Choosing moments to bound the energy of a seven-site cluster with 10 bonds in the Hubbard model

The seven sites have one orbital each, and the 10 bonds are 1–2–3–4–5, 1–3, 1–4, 1–7, 2–4, 2–6 and 3–6. The Hamiltonian is H = −t Σ hᵢⱼ + U Σ nᵢ↑nᵢ↓, where hᵢⱼ = Σσ (c†ᵢσ cⱼσ + h.c.) hops along a bond. Here t = 1 and U = 8, so energies are in units of t.

E₀ is the lowest energy of this finite lattice model with five electrons. Which of nine families of constraints raise a lower bound on it most cheaply?

Bounds are rounded outwards (lower ones down, upper ones up), and in the table of candidates, shares between 1.5% and 2% are rounded down. Unless stated otherwise, gaps and percentages come from the printed numbers.

The one-electron levels are −3.441, −0.793, −0.618, 0.399, 1, 1.618 and 1.836, so five free electrons leave an open shell, with one in the orbital at −0.618, at a total of −9.09. With the interaction, the best determinant found gives E₀ ≤ −5.1066, and a Lanczos vector of spin 1/2 over 735 determinants gives E₀ ≤ −6.2491. Their difference, 1.1425, serves as the correlation energy.

A ground state chosen with total Sᶻ = ½ makes the matrix ⟨A†B⟩ positive semidefinite for A, B in any list of operators, and has ⟨A†(Σnᵢ − 5)⟩ = ⟨A†(Sᶻ − ½)⟩ = 0, so the least ⟨H⟩ under these conditions is a lower bound. The first list has 1, cᵢσ, nᵢ, nᵢ↑nᵢ↓, cᵢ↑cᵢ↓, the spins Sᵢ and their adjoints. Operators that lead to an impossible sector are set to annihilate the state. Averaging over the four permutations of the sites that preserve H leaves 133 unknown moments, and the bound is −9.0874, which up to rounding is no better than dropping the interaction. No state has the optimal moments found. They make site 6 empty, single and double with probabilities p₀ = 0.133, p₁ = 0.867 and p₂ = 0.000, for which Cauchy–Schwarz limits √(⟨h₂₆⟩² + ⟨h₃₆⟩²) to √(8p₁)(√p₀ + √p₂) = 0.96, yet they have √(1.113² + 1.113²) = 1.57.

At site 1 the equations of motion are
  [c₁↑, H] = −c₂↑ − c₃↑ − c₄↑ − c₇↑ + 8n₁↓c₁↑,
  [n₁↓c₁↑, H] = 8n₁↓c₁↑ − (n₁↓c₂↑ − S⁻₁c₂↓ + c†₂↓c₁↑c₁↓) − (n₁↓c₃↑ − S⁻₁c₃↓ + c†₃↓c₁↑c₁↓) − (n₁↓c₄↑ − S⁻₁c₄↓ + c†₄↓c₁↑c₁↓) − (n₁↓c₇↑ − S⁻₁c₇↓ + c†₇↓c₁↑c₁↓).
They suggest some of these nine candidates, each taken together with adjoints, spin-rotated images and i ↔ j:
- Hubbard operators: nᵢ↓cᵢ↑ on the 7 sites
- bond hops: c†ᵢσ cⱼσ′ on the 10 bonds
- spin-dressed electrons: Sᶻᵢcⱼ↑ + S⁻ᵢcⱼ↓ on the 10 bonds
- pair-dressed holes: c†ⱼ↓cᵢ↑cᵢ↓ on the 10 bonds
- electron triples: cᵢ↑cᵢ↓cⱼ↑ on the 10 bonds
- spin-dressed Hubbard operators: Sᶻᵢ(nⱼ↓ − ½)cⱼ↑ + S⁻ᵢ(nⱼ↑ − ½)cⱼ↓ on the 10 bonds
- distant spin dressings: Sᶻᵢcₖ↑ + S⁻ᵢcₖ↓ on the 8 pairs i, k two bonds apart
- two-site density matrices: ρ ⪰ 0 on the 10 bonds
- three-site density matrices: ρ ⪰ 0 on the 15 connected triples

Each round tries every candidate left. The table gives the share of the remaining gap that it closes, and in brackets the moments that it adds. Of those that close at least 2% and a third of the round's largest share, the best per added moment is kept. A row ends when its family is kept. We stop after six rounds. Figures for sets whose bounds aren't printed use unrounded values.

candidate | round 1 | round 2 | round 3 | round 4 | round 5 | round 6
Hubbard operators | 71% (54) | 69% (28)
bond hops | 69% (247) | 60% (231) | 20% (231) | 5% (177) | 6% (177) | 8% (143)
spin-dressed electrons | 0% (200) | 19% (174) | 60% (227)
pair-dressed holes | 47% (163) | 36% (147) | 14% (209) | 25% (292) | 11% (391) | 13% (478)
electron triples | 0% (171) | 0% (151) | 0% (151) | <0.1% (133) | 0.1% (133) | 0% (133)
spin-dressed Hubbard operators | 0% (224) | 17% (198) | 30% (227) | 48% (287)
distant spin dressings | 0% (153) | 1.9% (153) | 47% (187) | 37% (324) | 48% (427)
two-site density matrices | 39% (26)
three-site density matrices | 68% (827) | 47% (801) | 41% (783) | 35% (642) | 32% (525) | 34% (483)

round | added | moments | largest block | seconds for the kept set | E₀ ≥ | gap/correlation energy
1 | two-site density matrices | 159 | 11 | 0.1 | −7.9664 | 150%
2 | Hubbard operators | 187 | 11 | 0.1 | −6.7787 | 46%
3 | spin-dressed electrons | 414 | 16 | 0.3 | −6.4594 | 18%
4 | spin-dressed Hubbard operators | 701 | 24 | 0.8 | −6.3575 | 9.5%
5 | distant spin dressings | 1128 | 30 | 2.2 | −6.3055 | 4.9%
6 | three-site density matrices | 1611 | 30 | 7.6 | −6.2861 | 3.2%

The spin-dressed electrons work together with the two-site density matrices: they raise the bound by under 0.001 in round 1, but by 0.328 in round 2. Once the Hubbard operators are in, the gain from bond hops falls from 1.031 to 0.107. Leaving one family out of the final set multiplies its gap by 1.00 (two-site density matrices), 8.9 (Hubbard operators), 3.4 (spin-dressed electrons), 2.4 (spin-dressed Hubbard operators), 1.99 (distant spin dressings) and 1.52 (three-site density matrices).

Here are some uncertified moments of the optima found, beside the symmetry-averaged trial state's. Some spin correlations are left out.

moment | round 1 | round 2 | round 6 | trial state
⟨n₁⟩ | 0.673 | 0.645 | 0.624 | 0.618
⟨n₂⟩ | 0.607 | 0.573 | 0.586 | 0.586
⟨n₅⟩ | 0.800 | 0.883 | 0.880 | 0.885
⟨n₆⟩ | 0.841 | 0.797 | 0.820 | 0.822
⟨n₁↑n₁↓⟩ | 0.016 | 0.025 | 0.028 | 0.028
⟨n₂↑n₂↓⟩ | 0.009 | 0.022 | 0.024 | 0.024
⟨n₅↑n₅↓⟩ | 0.008 | 0.006 | 0.006 | 0.006
⟨n₆↑n₆↓⟩ | 0.007 | 0.010 | 0.016 | 0.016
⟨h₁₂⟩ | 0.781 | 0.672 | 0.666 | 0.670
⟨h₁₄⟩ | 0.985 | 0.910 | 0.881 | 0.882
⟨h₁₇⟩ | 0.900 | 0.743 | 0.694 | 0.679
⟨h₂₃⟩ | 1.022 | 0.959 | 1.014 | 1.015
⟨h₂₆⟩ | 0.811 | 0.832 | 0.696 | 0.684
⟨S₁·S₂⟩ | – | – | −0.069 | −0.070
⟨S₁·S₄⟩ | – | – | −0.136 | −0.137
⟨S₁·S₇⟩ | – | – | −0.144 | −0.135
⟨S₂·S₃⟩ | – | – | −0.183 | −0.184
⟨S₂·S₆⟩ | – | – | −0.115 | −0.111

With the multipliers checked in interval arithmetic, the families kept give −6.2861 ≤ E₀ ≤ −6.2491. For other values of U, here is the bracket with the first list and Hubbard operators, and the share of it that one more family closes.

U | −8 | −2 | 1 | 2 | 4 | 16
E₀ ≤ | −20.700 | −11.160 | −8.353 | −7.793 | −7.036 | −5.621
E₀ ≥ | −21.853 | −11.569 | −8.473 | −8.104 | −7.622 | −6.586
bond hops | 29% | 39% | 30% | 31% | 29% | 22%
spin-dressed electrons | 24% | 40% | 70% | 70% | 70% | 69%
pair-dressed holes | 46% | 48% | 41% | 33% | 20% | 11%
electron triples | 0% | 0% | 0% | 0% | 0% | 0%
spin-dressed Hubbard operators | 15% | 17% | 30% | 29% | 30% | 47%
distant spin dressings | 10% | 12% | 41% | 38% | 36% | 39%
two-site density matrices | 42% | 44% | 31% | 33% | 33% | 43%
three-site density matrices | 66% | 56% | 42% | 47% | 52% | 73%